Raising a lower bound with many small moment matrices: 8 electrons in 6 orbitals of cis-dichloroethylene with its C3–Cl4 bond stretched to 2.00 Å

cis-dichloroethylene (C₂H₂Cl₂, SMILES Cl/C=C\Cl, with its heavy atoms numbered from the left), with its C3–Cl4 bond stretched from 1.71 to 2.00 Å. It lies in the xy plane. Bond lengths in Å: C2–C3 1.32. We keep 8 electrons in 6 localized RHF/6-31G orbitals, and freeze the other 40. Filled in the mean field: 1 = πz(C2–C3), 2 = p(Cl4), 3 = pz(Cl4), 4 = σ(C3–Cl4). Empty: 5 = σ*(C3–Cl4), 6 = πz*(C2–C3).

Let a_p and b_p remove an up and a down electron from orbital p, and E_pq = a_p†a_q + b_p†b_q. Then H = Σ h_pq E_pq + ½ Σ (pq|rs) (E_pq E_rs − δ_qr E_ps) is defined by these rounded integrals, with h_pq = h_qp and (pq|rs) = (qp|rs) = (rs|pq). Any others are set to zero. That can drop small repulsion integrals. With that and the rounding, this H is only a model of the active space. Energies are in millihartree.
h11 = −2366, h22 = −3097, h33 = −3090, h44 = −3380, h55 = −2798, h66 = −2082, h13 = −64, h16 = 287, h24 = 13, h25 = 2, h36 = −75, h45 = 175
(11|11) = 464, (11|22) = 205, (11|33) = 207, (11|44) = 315, (11|55) = 360, (11|66) = 466, (22|22) = 526, (22|33) = 466, (22|44) = 409, (22|55) = 367, (22|66) = 210, (33|33) = 522, (33|44) = 407, (33|55) = 366, (33|66) = 212, (44|44) = 527, (44|55) = 492, (44|66) = 323, (55|55) = 521, (55|66) = 374, (66|66) = 490
(13|13) = 2, (14|14) = 11, (15|15) = 13, (16|16) = 142, (23|23) = 29, (24|24) = 25, (25|25) = 15, (34|34) = 25, (35|35) = 15, (36|36) = 7, (45|45) = 140, (46|46) = 12, (56|56) = 17
(11|13) = −2, (11|24) = −5, (11|36) = −24, (11|45) = 97, (22|13) = 4, (22|16) = −34, (22|36) = 29, (22|45) = −99, (33|13) = 4, (33|16) = −35, (33|36) = 35, (33|45) = −98, (44|13) = 12, (44|16) = −80, (44|24) = −2, (44|36) = 7, (44|45) = 3, (55|13) = 10, (55|16) = −98, (55|36) = 2, (55|45) = 62, (66|13) = −3, (66|16) = 5, (66|24) = −3, (66|36) = −25, (66|45) = 102
(13|16) = −14, (13|45) = 3, (14|15) = 11, (14|34) = 7, (14|46) = −11, (14|56) = −12, (15|34) = 4, (15|46) = −11, (15|56) = −14, (16|24) = −4, (16|36) = −5, (16|45) = −41, (23|26) = 3, (24|25) = −18, (34|35) = −17, (34|46) = −5, (34|56) = −7, (36|45) = −21, (46|56) = 13

E₀ is the lowest energy of this finite-basis H for 8 electrons with total spin 0. ⟨H⟩ is linear in the moments γ_pq = ⟨E_pq⟩ and Γ(pq|rs) = ⟨E_pq E_rs⟩ − δ_qr γ_ps, the spin-free one- and two-electron reduced density matrices (RDMs). As H is real, we can take the state to be real, with γ_pq = γ_qp and Γ(pq|rs) = Γ(rs|pq) = Γ(qp|sr). Minimizing ⟨H⟩ over all values of the moments that meet a chosen set of necessary conditions is a semidefinite program, and gives a lower bound (the variational 2-RDM method, or bootstrap).

Our operators are the excitations E_pq, the triplet excitations M_pq = √6 b_p†a_q, the singlet pairs S_pq = b_q a_p + b_p a_q, the triplet pairs T_pq = √6 a_q a_p, the hole pairs S† and T†, and c_p = √2 a_p and c†. The square roots only clear fractions. Averaging a state over all directions of its spin leaves γ and Γ unchanged, so we always do so, for trial states too. Then γ and Γ determine the averages of our operators' products, through ⟨a_p†a_q⟩ = γ_pq/2, ⟨a_p†b_r†b_s a_q⟩ = [2Γ(pq|rs) + Γ(ps|rq)]/6 and ⟨a_p†a_r†a_s a_q⟩ = [Γ(pq|rs) − Γ(ps|rq)]/6, and the same with a and b exchanged.

The N-representability conditions that we impose are:
- Sum rules, two for the number of electrons and one for the total spin: Σ γ_pp = 8, Σ_r Γ(pq|rr) = 7γ_pq and Σ_r Γ(pr|rq) = −2γ_pq.
- The square O†O has ⟨O†O⟩ ≥ 0 for every real combination O of the operators in a chosen basis, so that their moment matrix ⟨A†B⟩ is positive semidefinite. It has a block for each type of operator, and the constant 1 counts as type E. Complete blocks give the P (S, T), Q (S†, T†) and G (E, M) conditions.

For a cubic operator O, the three-body terms cancel in the anticommutator {O†, O} = O†O + OO†, which we take as its square. So ⟨{O†, O}⟩ ≥ 0 is one more condition on the same moments (Erdahl). Cubic operators in the basis get blocks of their own, with entries ⟨{A†, B}⟩. The blocks Ec and Ma hold the products E_pq c_r (spin 1/2) and M_pq a_r (spin 3/2), and if complete they give the T2 condition. Sc and Ta hold S_pq c_r (spin 1/2) and T_pq a_r (spin 3/2), and give T1. Not all are independent, as S_pq c_r + S_qr c_p + S_rp c_q = 0.

This H is small enough to diagonalize, so we do that first. To make a trial state, we take the main kets of the exact lowest state, and optimize and round their amplitudes. This trial state, which we don't normalize, gives an upper bound. In its kets, pq creates the singlet pair a_p†b_q† + a_q†b_p†, and pp creates a_p†b_p†.
ψ = 500|11 22 33 44⟩ − 102|22 33 44 66⟩ − 65|11 22 33 55⟩ + 14|22 33 55 66⟩ − 12|14 22 33 56⟩ − 10|13 22 44 66⟩ + 9|11 22 36 45⟩ − 6|11 22 44 55⟩ − 6|11 33 44 55⟩ + 5|11 22 33 45⟩ + 5|16 22 33 45⟩ − 5|22 33 44 55⟩ − 4|11 22 36 44⟩ − 3|11 22 33 66⟩ − 3|11 22 36 55⟩ − 3|11 22 44 66⟩ − 3|11 25 33 44⟩ + 2|13 22 45 66⟩ + 2|16 22 33 44⟩ − 2|16 22 33 55⟩ + |11 22 45 66⟩ + |22 44 55 66⟩
Its energy is U ≈ −14028.355, and its correlation energy, counted from its first ket, is 53. The orbitals hold 1.92, 2.00, 2.00, 1.96, 0.04 and 0.09 electrons, each rounded separately. By the gap we mean U minus the lower bound, and by a gain or loss a rise or fall of the lower bound. We also use E₀ to judge our progress and decide when to stop.

We start with every linear and quadratic operator in the basis. The bound is then −14030.141.

Small matrices are cheaper than large ones, so instead of enlarging that basis we now choose small sets of operators of one type, and require each set's own moment matrix to be positive semidefinite. Sets may overlap. A step can start a new set, extend one, or merge two, and its cost is the number of new entries below the diagonal. At each step we look for moves that would rule out the current minimizer, and shortlist them by cheap estimates that use ψ. We try each candidate by solving again, and keep the one that gains most for its cost. Those that we show or work through are picked afterwards: the best of each sort of move, and a random sample of the others. Choices are made before rounding, and ties or very near ties are broken arbitrarily. Gains, losses and computed bounds follow from the rounded gaps, so a very small gain or loss shows as zero. Moments, matrix entries, weights and other diagnostics are each rounded from unrounded values, so they can disagree in the last digits, or show as zero when small. Numbers are computed in floating point unless they are called proved. Proved bounds are rounded outwards, and the windows between them come from the printed numbers, as do percentages. By the minimizer we mean the optimal moments, taken near their analytic centre if they aren't unique.

Steps 1 to 9, showing only what we keep:
step | gap | choice | cost | gain
1 | 1.786 | start {E41c6, E56c6} | 1 | 0.341
2 | 1.445 | start {M14a6, M44a5} | 1 | 0.141
3 | 1.304 | start {M14a6, M41a6} | 1 | 0.195
4 | 1.109 | add M51a3 to {M14a6, M41a6} | 2 | 0.174
5 | 0.935 | start {M14a5, M51a4} | 1 | 0.048
6 | 0.887 | add M61a4 to {M14a6, M41a6, M51a3} | 3 | 0.055
7 | 0.832 | merge {M14a6, M44a5} and {M14a6, M41a6, M51a3, M61a4} | 3 | 0.040
8 | 0.792 | add M41a3 to {M14a6, M41a6, M44a5, M51a3, M61a4} | 5 | 0.029
9 | 0.763 | start {M14a5, M44a6} | 1 | 0.005

The dual solution is a certificate: it writes ⟨H⟩ as the bound plus nonnegative terms, such as weighted squares. A term's slack is its value in ψ, so the slacks add up to the gap and show where the bound, or ψ, falls short. In a tight certificate, an operator's square can therefore have a large weight only if the operator nearly annihilates ψ. A certificate's split into squares isn't unique, so squares that we quote in different places can come from different splits.

Step 10. The gap is 0.758. We try 18 candidates, and show 8.
Slack in each block or other part of the certificate, leaving out any that rounds to zero: E 0.40, M 0.05, S 0.05, S† 0.10, T† 0.11, Ma 0.05.
Terms with most slack, taking at most one from each block: the square of E16 − 0.77 E45 + 0.24 E61 − 0.21 E55 + … with weight 173 has 0.22; the square of T45† − 0.39 T16† − 0.07 T36† − 0.04 T13† + … with weight 36 has 0.08.
The minimizer has Γ(16|55) = 0.0039 (0.0021 in ψ; coefficient −196 in ⟨H⟩, counting every term with this moment). For A = M14a5, B = M64a5 and C = M51a4,
⟨{A†, A}⟩ = 3γ11 − 2Γ(11|44) − 2Γ(11|55) − Γ(14|41) − Γ(15|51) + Γ(44|55) − Γ(45|54) = 0.0012
⟨{A†, B}⟩ = 3γ16 − Γ(14|46) − Γ(15|56) − 2Γ(16|44) − 2Γ(16|55) = −0.0016, ⟨{B†, B}⟩ = 3γ66 + Γ(44|55) − 2Γ(44|66) − Γ(45|54) − Γ(46|64) − 2Γ(55|66) − Γ(56|65) = 0.0017
⟨{A†, C}⟩ = 3Γ(15|15) = −0.079, ⟨{B†, C}⟩ = 3Γ(15|65) = 0.00, ⟨{C†, C}⟩ = 3γ55 + Γ(11|44) − 2Γ(11|55) − Γ(14|41) − Γ(15|51) − 2Γ(44|55) − Γ(45|54) = 5.63
So O = A + 0.6B + 0.01C has ⟨{O†, O}⟩ = −0.0011, against 0.0011 in ψ.
candidate | a violated O | ⟨{O†, O}⟩ | in ψ | cost | gain
add M41a4 to {M14a5, M51a4} | M14a5 + 0.6 M41a4 + 0.02 M51a4 | −0.0031 | 0.0021 | 2 | 0.005
add M64a5 to {M14a5, M51a4} | M14a5 + 0.6 M64a5 + 0.01 M51a4 | −0.0011 | 0.0011 | 2 | 0.007
add M13a4 to {M14a6, M41a3, M41a6, M44a5, M51a3, M61a4} | M44a5 + 0.15 M14a6 + 0.03 M13a4 | −0.00014 | 0.00068 | 6 | 0.011
add M53a6 to {M14a6, M41a3, M41a6, M44a5, M51a3, M61a4} | M41a6 − 0.3 M44a5 − 0.06 M41a3 − 0.05 M53a6 + 0.02 M51a3 | −0.00044 | 0.00028 | 6 | 0.031
add M34a5 to {M14a5, M44a6} | M14a5 + 0.5 M34a5 + 0.3 M44a6 | −0.0011 | 0.0010 | 2 | 0.006
add M41a4 to {M14a5, M44a6} | M14a5 + 0.5 M41a4 + 0.2 M44a6 | −0.0016 | 0.0019 | 2 | 0.006
start {M14a5, M44a6, M51a5, M54a6} | M14a5 − 0.6 M51a5 + 0.3 M44a6 + 0.1 M54a6 | −0.0029 | 0.0031 | 6 | 0.014
start {S11c5, S16c4, S55c4, S66c4} | S55c4 − 0.9 S16c4 − 0.1 S11c5 − 0.1 S66c4 | −0.0086 | 0.0057 | 6 | 0.023
We add M53a6 to {M14a6, M41a3, M41a6, M44a5, M51a3, M61a4}.

Step 11. The gap is 0.727. We try 18 candidates, and show 6.
candidate | a violated O | ⟨{O†, O}⟩ | in ψ | cost | gain
add M41a4 to {M14a5, M51a4} | M14a5 + 0.6 M41a4 + 0.02 M51a4 | −0.0031 | 0.0021 | 2 | 0.008
add M51a5 to {M14a5, M51a4} | M14a5 − 0.2 M51a5 + 0.02 M51a4 | −0.00062 | 0.0012 | 2 | 0.001
add M41a4 to {M14a5, M44a6} | M14a5 + 0.5 M41a4 + 0.2 M44a6 | −0.0017 | 0.0019 | 2 | 0.008
start {M14a5, M34a5, M41a4, M55a6} | M14a5 + 0.5 M34a5 + 0.5 M41a4 − 0.4 M55a6 | −0.0030 | 0.0033 | 6 | 0.014
start {M14a5, M51a5, M54a6} | M14a5 − 0.6 M51a5 + 0.14 M54a6 | −0.0015 | 0.0041 | 3 | 0.002
start {S11c5, S16c4, S55c4, S66c4} | S55c4 − 0.8 S16c4 − 0.1 S11c5 − 0.1 S66c4 | −0.0081 | 0.0051 | 6 | 0.024
We add M41a4 to {M14a5, M44a6}.

Step 12. The gap is 0.719. We try 18 candidates, and show 6.
For A = M14a5, B = M41a4, C = M44a6 and D = M51a4,
⟨{A†, A}⟩ = 3γ11 − 2Γ(11|44) − 2Γ(11|55) − Γ(14|41) − Γ(15|51) + Γ(44|55) − Γ(45|54) = 0.00184
⟨{A†, B}⟩ = 3Γ(14|15) = −0.00162, ⟨{B†, B}⟩ = 3γ44 − Γ(11|44) − 2Γ(14|41) − 3Γ(44|44) = 0.0050
⟨{A†, C}⟩ = −2Γ(14|65) − Γ(15|64) = −0.0053, ⟨{B†, C}⟩ = 2Γ(14|46) + Γ(16|44) = 0.001, ⟨{C†, C}⟩ = 3γ44 − 3Γ(44|44) − Γ(44|66) − 2Γ(46|64) = 0.02
⟨{A†, D}⟩ = 3Γ(15|15) = −0.080, ⟨{B†, D}⟩ = 3γ45 − 2Γ(11|45) − Γ(14|51) − 3Γ(44|45) = −0.060, ⟨{C†, D}⟩ = Γ(15|46) + 2Γ(16|45) = 0.22, ⟨{D†, D}⟩ = 3γ55 + Γ(11|44) − 2Γ(11|55) − Γ(14|41) − Γ(15|51) − 2Γ(44|55) − Γ(45|54) = 5.63
So O = A + 0.5B + 0.05C + 0.02D has ⟨{O†, O}⟩ = −0.00067, against 0.0016 in ψ.
candidate | a violated O | ⟨{O†, O}⟩ | in ψ | cost | gain
merge {M14a5, M51a4} and {M14a5, M41a4, M44a6} | M14a5 + 0.5 M41a4 + 0.05 M44a6 + 0.02 M51a4 | −0.00067 | 0.0016 | 2 | 0.004
add M34a5 to {M14a5, M41a4, M44a6} | M14a5 + 0.6 M34a5 + 0.3 M44a6 | −0.0011 | 0.0014 | 3 | 0.009
start {M51a6, M61a5, M65a6} | M51a6 + 0.9 M65a6 + 0.1 M61a5 | −0.0028 | 0.0090 | 3 | 0.006
start {S11c5, S16c4, S55c4, S66c4} | S55c4 − 0.8 S16c4 − 0.1 S11c5 − 0.1 S66c4 | −0.0073 | 0.0051 | 6 | 0.023
start {S11c6, S16c3, S66c3} | S11c6 − 0.7 S16c3 − 0.05 S66c3 | −0.0018 | 0.0034 | 3 | 0.003
start {S16c4, S55c4, S66c4} | S55c4 − 0.5 S16c4 − 0.1 S66c4 | −0.0025 | 0.0051 | 3 | 0.009
We start {S11c5, S16c4, S55c4, S66c4}.

Step 13. The gap is 0.696. We try 18 candidates, and show 5.
The minimizer has γ55 = 0.0417 (0.0391 in ψ). For A = S55c4, B = S66c4 and C = S33c4,
⟨{A†, A}⟩ = 8 − 4γ44 − 8γ55 + 4Γ(44|55) + 4Γ(55|55) = 0.00334
⟨{A†, B}⟩ = 4Γ(56|56) = 0.0308, ⟨{B†, B}⟩ = 8 − 4γ44 − 8γ66 + 4Γ(44|66) + 4Γ(66|66) = 0.46
⟨{A†, C}⟩ = 4Γ(35|35) = −0.130, ⟨{B†, C}⟩ = 4Γ(36|36) = −0.05, ⟨{C†, C}⟩ = 8 − 8γ33 − 4γ44 + 4Γ(33|33) + 4Γ(33|44) = 7.83
So O = A − 0.07B + 0.02C has ⟨{O†, O}⟩ = −0.00065, against 0.0019 in ψ.
candidate | a violated O | ⟨{O†, O}⟩ | in ψ | cost | gain
add M34a5 to {M14a5, M41a4, M44a6} | M14a5 + 0.6 M34a5 + 0.4 M44a6 | −0.0014 | 0.0018 | 3 | 0.010
add M43a5 to {M14a5, M41a4, M44a6} | M14a5 + 0.4 M44a6 − 0.1 M43a5 | −0.00035 | 0.0012 | 3 | 0.006
add S33c4 to {S11c5, S16c4, S55c4, S66c4} | S55c4 − 0.07 S66c4 + 0.02 S33c4 | −0.00065 | 0.0019 | 4 | 0.009
start {M11a4, M41a3, M51a6, M53a6} | M51a6 + 0.5 M11a4 − 0.2 M41a3 − 0.1 M53a6 | −0.0033 | 0.0013 | 6 | 0.012
start {M41a4, M55a6, M64a5} | M64a5 − 0.6 M41a4 + 0.3 M55a6 | −0.0021 | 0.0039 | 3 | 0.003
We add M34a5 to {M14a5, M41a4, M44a6}.

Step 14. The gap is 0.686. We try 18 candidates, and show 5.
candidate | a violated O | ⟨{O†, O}⟩ | in ψ | cost | gain
add M11a5 to {M14a6, M41a3, M41a6, M44a5, M51a3, M53a6, M61a4} | M41a6 + 0.6 M11a5 − 0.08 M14a6 + 0.02 M51a3 | −0.0017 | 0.0016 | 7 | 0.020
add S33c4 to {S11c5, S16c4, S55c4, S66c4} | S55c4 − 0.06 S66c4 + 0.02 S33c4 | −0.00056 | 0.0017 | 4 | 0.009
start {M13a5, M34a6, M41a6, M65a6} | M65a6 + 0.7 M41a6 − 0.2 M13a5 − 0.2 M34a6 | −0.0027 | 0.0032 | 6 | 0.009
start {M41a4, M43a4, M64a5} | M64a5 − 0.6 M41a4 − 0.2 M43a4 | −0.0019 | 0.0028 | 3 | 0.003
start {M41a4, M64a5} | M64a5 − 0.6 M41a4 | −0.0010 | 0.0035 | 1 | 0.001
We add M11a5 to {M14a6, M41a3, M41a6, M44a5, M51a3, M53a6, M61a4}.

Step 15. The gap is 0.666. We try 19 candidates, and show 7.
candidate | a violated O | ⟨{O†, O}⟩ | in ψ | cost | gain
merge {M14a5, M51a4} and {M14a5, M34a5, M41a4, M44a6} | M14a5 + 0.6 M41a4 − 0.1 M44a6 + 0.03 M34a5 + 0.03 M51a4 | −0.0012 | 0.0029 | 3 | 0.007
add M41a4 to {M14a5, M51a4} | M14a5 + 0.5 M41a4 + 0.02 M51a4 | −0.0011 | 0.0016 | 2 | 0.004
add S33c4 to {S11c5, S16c4, S55c4, S66c4} | S55c4 − 0.06 S66c4 + 0.02 S33c4 | −0.00082 | 0.0017 | 4 | 0.011
start {M11a4, M14a6, M44a5} | M44a5 − 0.3 M11a4 + 0.16 M14a6 | −0.00063 | 0.00085 | 3 | 0.003
start {S11c6, S16c3, S44c6, S66c1} | S11c6 − 0.6 S16c3 − 0.4 S66c1 − 0.05 S44c6 | −0.0025 | 0.0023 | 6 | 0.012
start {S11c6, S16c3, S55c1, S66c1} | S11c6 − 0.7 S16c3 − 0.5 S66c1 + 0.03 S55c1 | −0.0019 | 0.0031 | 6 | 0.007
start {S16c4, S46c1, S56c1, S66c4} | S56c1 + 0.8 S46c1 − 0.4 S16c4 − 0.2 S66c4 | −0.0032 | 0.0035 | 6 | 0.002
We add S33c4 to {S11c5, S16c4, S55c4, S66c4}.

Step 16. The gap is 0.655. We try 18 candidates, and show 8.
The minimizer has γ66 = 0.0879 (0.0862 in ψ) and Γ(11|66) = 0.0070 (0.0082 in ψ). For A = S11c6, B = S16c3 and C = S66c1,
⟨{A†, A}⟩ = 8 − 8γ11 − 4γ66 + 4Γ(11|11) + 4Γ(11|66) = 0.0049
⟨{A†, B}⟩ = 2γ13 − 2Γ(11|13) + 2Γ(16|63) = 0.00603, ⟨{B†, B}⟩ = 4 − 2γ11 − 2γ33 − 2γ66 + Γ(11|33) + 2Γ(11|66) + 2Γ(16|61) + Γ(33|66) = 0.0082
⟨{A†, C}⟩ = 4γ16 − 4Γ(11|16) − 4Γ(16|66) = 0.0034, ⟨{B†, C}⟩ = 2γ36 + 2Γ(13|61) − 2Γ(36|66) = 0.0001, ⟨{C†, C}⟩ = 8 − 4γ11 − 8γ66 + 4Γ(11|66) + 4Γ(66|66) = 0.0077
So O = A − 0.7B − 0.4C has ⟨{O†, O}⟩ = −0.0010, against 0.0033 in ψ.
candidate | a violated O | ⟨{O†, O}⟩ | in ψ | cost | gain
merge {M14a5, M51a4} and {M14a5, M34a5, M41a4, M44a6} | M14a5 + 0.6 M41a4 − 0.1 M44a6 + 0.04 M34a5 + 0.03 M51a4 | −0.0013 | 0.0029 | 3 | 0.007
add S16c5 to {S11c5, S16c4, S33c4, S55c4, S66c4} | S55c4 − 0.8 S16c4 − 0.8 S16c5 − 0.2 S66c4 − 0.1 S11c5 + 0.01 S33c4 | −0.0013 | 0.0046 | 5 | 0.005
add S22c4 to {S11c5, S16c4, S33c4, S55c4, S66c4} | S55c4 − 0.06 S66c4 + 0.014 S22c4 + 0.01 S33c4 | −0.00076 | 0.00021 | 5 | 0.012
start {M11a4, M14a6, M44a5} | M44a5 − 0.3 M11a4 + 0.16 M14a6 | −0.00062 | 0.00085 | 3 | 0.003
start {M14a5, M41a5, M44a6, M64a5} | M14a5 + 0.9 M64a5 − 0.6 M44a6 + 0.2 M41a5 | −0.0023 | 0.0053 | 6 | 0.007
start {S11c6, S16c3, S44c6, S66c1} | S11c6 − 0.6 S16c3 − 0.4 S66c1 − 0.05 S44c6 | −0.0021 | 0.0023 | 6 | 0.009
start {S11c6, S16c3, S66c1} | S11c6 − 0.7 S16c3 − 0.4 S66c1 | −0.0010 | 0.0033 | 3 | 0.002
start {S16c4, S46c1, S56c1, S66c4} | S56c1 + 0.7 S46c1 − 0.4 S16c4 − 0.2 S66c4 | −0.0044 | 0.0032 | 6 | 0.004
We add S22c4 to {S11c5, S16c4, S33c4, S55c4, S66c4}.

Step 17. The gap is 0.643. We try 18 candidates, and show 7.
The minimizer has γ66 = 0.0879 (0.0862 in ψ) and Γ(11|66) = 0.0070 (0.0082 in ψ). For A = S11c6, B = S16c3, C = S66c1 and D = S55c1,
⟨{A†, A}⟩ = 8 − 8γ11 − 4γ66 + 4Γ(11|11) + 4Γ(11|66) = 0.00557
⟨{A†, B}⟩ = 2γ13 − 2Γ(11|13) + 2Γ(16|63) = 0.00612, ⟨{B†, B}⟩ = 4 − 2γ11 − 2γ33 − 2γ66 + Γ(11|33) + 2Γ(11|66) + 2Γ(16|61) + Γ(33|66) = 0.0084
⟨{A†, C}⟩ = 4γ16 − 4Γ(11|16) − 4Γ(16|66) = 0.00382, ⟨{B†, C}⟩ = 2γ36 + 2Γ(13|61) − 2Γ(36|66) = 0, ⟨{C†, C}⟩ = 8 − 4γ11 − 8γ66 + 4Γ(11|66) + 4Γ(66|66) = 0.0081
⟨{A†, D}⟩ = −4Γ(15|65) = 0.000, ⟨{B†, D}⟩ = −2Γ(35|65) = −0.002, ⟨{C†, D}⟩ = 4Γ(56|56) = 0.029, ⟨{D†, D}⟩ = 8 − 4γ11 − 8γ55 + 4Γ(11|55) + 4Γ(55|55) = 0.45
So O = A − 0.7B − 0.5C + 0.03D has ⟨{O†, O}⟩ = −0.0011, against 0.0031 in ψ.
candidate | a violated O | ⟨{O†, O}⟩ | in ψ | cost | gain
merge {M14a5, M51a4} and {M14a5, M34a5, M41a4, M44a6} | M14a5 + 0.7 M41a4 − 0.2 M44a6 + 0.1 M34a5 + 0.03 M51a4 | −0.0017 | 0.0037 | 3 | 0.006
add M51a4 to {M14a5, M34a5, M41a4, M44a6} | M14a5 + 0.6 M41a4 + 0.02 M51a4 | −0.0012 | 0.0021 | 4 | 0.006
add S16c5 to {S11c5, S16c4, S22c4, S33c4, S55c4, S66c4} | S16c5 + 0.8 S16c4 − 0.5 S55c4 + 0.19 S66c4 + 0.07 S11c5 − 0.01 S22c4 | −0.00042 | 0.0036 | 6 | 0.003
start {M11a4, M11a5, M14a6, M31a5} | M11a5 + 0.6 M11a4 − 0.2 M14a6 − 0.1 M31a5 | −0.0013 | 0.0017 | 6 | 0.002
start {M11a4, M14a6, M44a5} | M44a5 − 0.3 M11a4 + 0.16 M14a6 | −0.00052 | 0.00085 | 3 | 0.002
start {S11c6, S16c3, S44c6, S66c1} | S11c6 − 0.6 S16c3 − 0.4 S66c1 − 0.05 S44c6 | −0.0017 | 0.0023 | 6 | 0.006
start {S11c6, S16c3, S55c1, S66c1} | S11c6 − 0.7 S16c3 − 0.5 S66c1 + 0.03 S55c1 | −0.0011 | 0.0031 | 6 | 0.002
We merge {M14a5, M51a4} and {M14a5, M34a5, M41a4, M44a6}.

Step 18. The gap is 0.637. We try 18 candidates, and show 7.
The minimizer has Γ(55|55) = 0.0365 (0.0341 in ψ) and Γ(44|55) = 0.0095 (0.0065 in ψ). For A = M54a5, B = M65a6 and C = M61a5,
⟨{A†, A}⟩ = 3γ55 − Γ(44|55) − 2Γ(45|54) − 3Γ(55|55) = 0.0074
⟨{A†, B}⟩ = Γ(45|66) + 2Γ(46|65) = −0.0005, ⟨{B†, B}⟩ = 3γ66 − Γ(55|66) − 2Γ(56|65) − 3Γ(66|66) = 0.0045
⟨{A†, C}⟩ = −2Γ(14|56) − Γ(16|54) = −0.0497, ⟨{B†, C}⟩ = Γ(15|56) − Γ(16|55) + 3Γ(16|66) = −0.0128, ⟨{C†, C}⟩ = 3γ66 + Γ(11|55) − 2Γ(11|66) − Γ(15|51) − Γ(16|61) − 2Γ(55|66) − Γ(56|65) = 0.342
So O = A + 0.5B + 0.16C has ⟨{O†, O}⟩ = −0.0012, against 0.0018 in ψ.
candidate | a violated O | ⟨{O†, O}⟩ | in ψ | cost | gain
add M31a5 to {M11a5, M14a6, M41a3, M41a6, M44a5, M51a3, M53a6, M61a4} | M44a5 − 0.5 M11a5 + 0.31 M14a6 + 0.07 M31a5 + 0.02 M61a4 | −0.00033 | 0.00062 | 8 | 0.008
add M63a4 to {M11a5, M14a6, M41a3, M41a6, M44a5, M51a3, M53a6, M61a4} | M44a5 + 0.18 M14a6 + 0.01 M61a4 − 0.003 M63a4 | −0.000049 | 0.00014 | 8 | 0.005
add M64a5 to {M14a5, M34a5, M41a4, M44a6, M51a4} | M14a5 + 0.6 M64a5 + 0.4 M41a4 − 0.2 M44a6 + 0.03 M51a4 | −0.0012 | 0.0035 | 5 | 0.008
start {M41a5, M43a5, M44a6, M64a5} | M44a6 − 0.8 M64a5 − 0.2 M41a5 − 0.1 M43a5 | −0.0015 | 0.0053 | 6 | 0.002
start {M54a5, M61a5, M64a6, M65a6} | M54a5 − 0.7 M64a6 + 0.7 M65a6 + 0.3 M61a5 | −0.0045 | 0.0067 | 6 | 0.004
start {M54a5, M61a5, M65a6} | M54a5 + 0.5 M65a6 + 0.16 M61a5 | −0.0012 | 0.0018 | 3 | 0.003
start {S11c6, S16c3, S44c6, S66c1} | S11c6 − 0.6 S16c3 − 0.4 S66c1 − 0.05 S44c6 | −0.0022 | 0.0023 | 6 | 0.010
We start {S11c6, S16c3, S44c6, S66c1}.

Step 19. The gap is 0.627. We try 18 candidates, and show 4.
The minimizer has Γ(55|55) = 0.0365 (0.0341 in ψ) and Γ(14|56) = 0.0389 (0.0355 in ψ; coefficient −24 in ⟨H⟩). For A = M54a5, B = M65a6, C = M64a6 and D = M61a5,
⟨{A†, A}⟩ = 3γ55 − Γ(44|55) − 2Γ(45|54) − 3Γ(55|55) = 0.0065
⟨{A†, B}⟩ = Γ(45|66) + 2Γ(46|65) = −0.0003, ⟨{B†, B}⟩ = 3γ66 − Γ(55|66) − 2Γ(56|65) − 3Γ(66|66) = 0.0048
⟨{A†, C}⟩ = −Γ(55|66) − 2Γ(56|65) = −0.0089, ⟨{B†, C}⟩ = −Γ(45|66) − 2Γ(46|65) = 0.0003, ⟨{C†, C}⟩ = 3γ66 − Γ(44|66) − 2Γ(46|64) − 3Γ(66|66) = 0.017
⟨{A†, D}⟩ = −2Γ(14|56) − Γ(16|54) = −0.0487, ⟨{B†, D}⟩ = Γ(15|56) − Γ(16|55) + 3Γ(16|66) = −0.0129, ⟨{C†, D}⟩ = Γ(14|56) − Γ(16|54) = 0.068, ⟨{D†, D}⟩ = 3γ66 + Γ(11|55) − 2Γ(11|66) − Γ(15|51) − Γ(16|61) − 2Γ(55|66) − Γ(56|65) = 0.343
So O = A + 0.6B − 0.4C + 0.25D has ⟨{O†, O}⟩ = −0.0028, against 0.0039 in ψ.
candidate | a violated O | ⟨{O†, O}⟩ | in ψ | cost | gain
add M41a5 to {M14a5, M34a5, M41a4, M44a6, M51a4} | M14a5 + 0.8 M41a4 − 0.7 M44a6 + 0.15 M41a5 + 0.03 M51a4 | −0.0023 | 0.0054 | 5 | 0.006
add S33c6 to {S11c6, S16c3, S44c6, S66c1} | S11c6 − 0.7 S16c3 − 0.4 S66c1 − 0.1 S33c6 − 0.05 S44c6 | −0.0018 | 0.0015 | 4 | 0.017
start {M13a6, M34a5, M43a5, M61a3} | M13a6 + 0.7 M34a5 + 0.2 M43a5 + 0.2 M61a3 | −0.0022 | 0.0011 | 6 | 0.008
start {M54a5, M61a5, M64a6, M65a6} | M54a5 + 0.6 M65a6 − 0.4 M64a6 + 0.25 M61a5 | −0.0028 | 0.0039 | 6 | 0.003
We add S33c6 to {S11c6, S16c3, S44c6, S66c1}.

We stop here to keep the program small. We end with 5 sets and 64 entries, for which the bound is −14028.965 and the gap is 0.610:
set | loss if removed
E41c6, E56c6 | 0.000
M11a5, M14a6, M41a3, M41a6, M44a5, M51a3, M53a6, M61a4 | 0.635
M14a5, M34a5, M41a4, M44a6, M51a4 | 0.018
S11c5, S16c4, S22c4, S33c4, S55c4, S66c4 | 0.049
S11c6, S16c3, S33c6, S44c6, S66c1 | 0.027
Merging all the sets of each type would take 134 entries and leave a gap of 0.610.

Completing every cubic block would leave a gap of 0.064.

The sum-of-squares certificate for the conditions that we chose, rounded to rational numbers and verified in exact arithmetic, proves E₀ ≥ −14028.965. These are some of its main squares:
weight | operator | slack
295 | E45 + 0.23 E66 + 0.22 E11 − 0.18 + … | 0.14
201 | E16 − 0.22 E55 + 0.2 E61 + 0.23 + … | 0.16
90 | S44† − 0.22 S45† + 0.17 S11† + 0.13 S55† + … | 0.01
22 | M16 − 0.6 M45 + 0.36 M55 − 0.26 M36 + … | 0.04
116 | M44a5 + 0.17 M14a6 + 0.07 M41a6 + … | 0.02
91 | M41a6 + 0.1 M11a5 + 0.07 M14a6 − 0.06 M41a3 + … | 0.01
To see why S44† and S55† go together, note that S44†|11 22 33 55⟩ = S55†|11 22 33 44⟩. These kets have amplitudes −65 and 500 in ψ, so they cancel in S44† + 0.13 S55†. Its square averages to 0.00066 in ψ, against 0.067 for S44† alone.
Since M45 puts an electron into the nearly full σ(C3–Cl4), it nearly annihilates ψ, and its square averages to only 0.10 there.
Since M41a6 puts an electron into the nearly full σ(C3–Cl4), and its adjoint puts an electron into the nearly full πz(C2–C3), both nearly annihilate ψ, and its square averages to only 0.0029 there.

With the trial state, we have proved −14028.965 ≤ E₀ ≤ −14028.354, a window of 0.611, or 1.2% of ψ's correlation energy. Our earlier diagonalization gave E₀ ≈ −14028.394, so the lower bound is off by 0.571 and the upper by 0.040.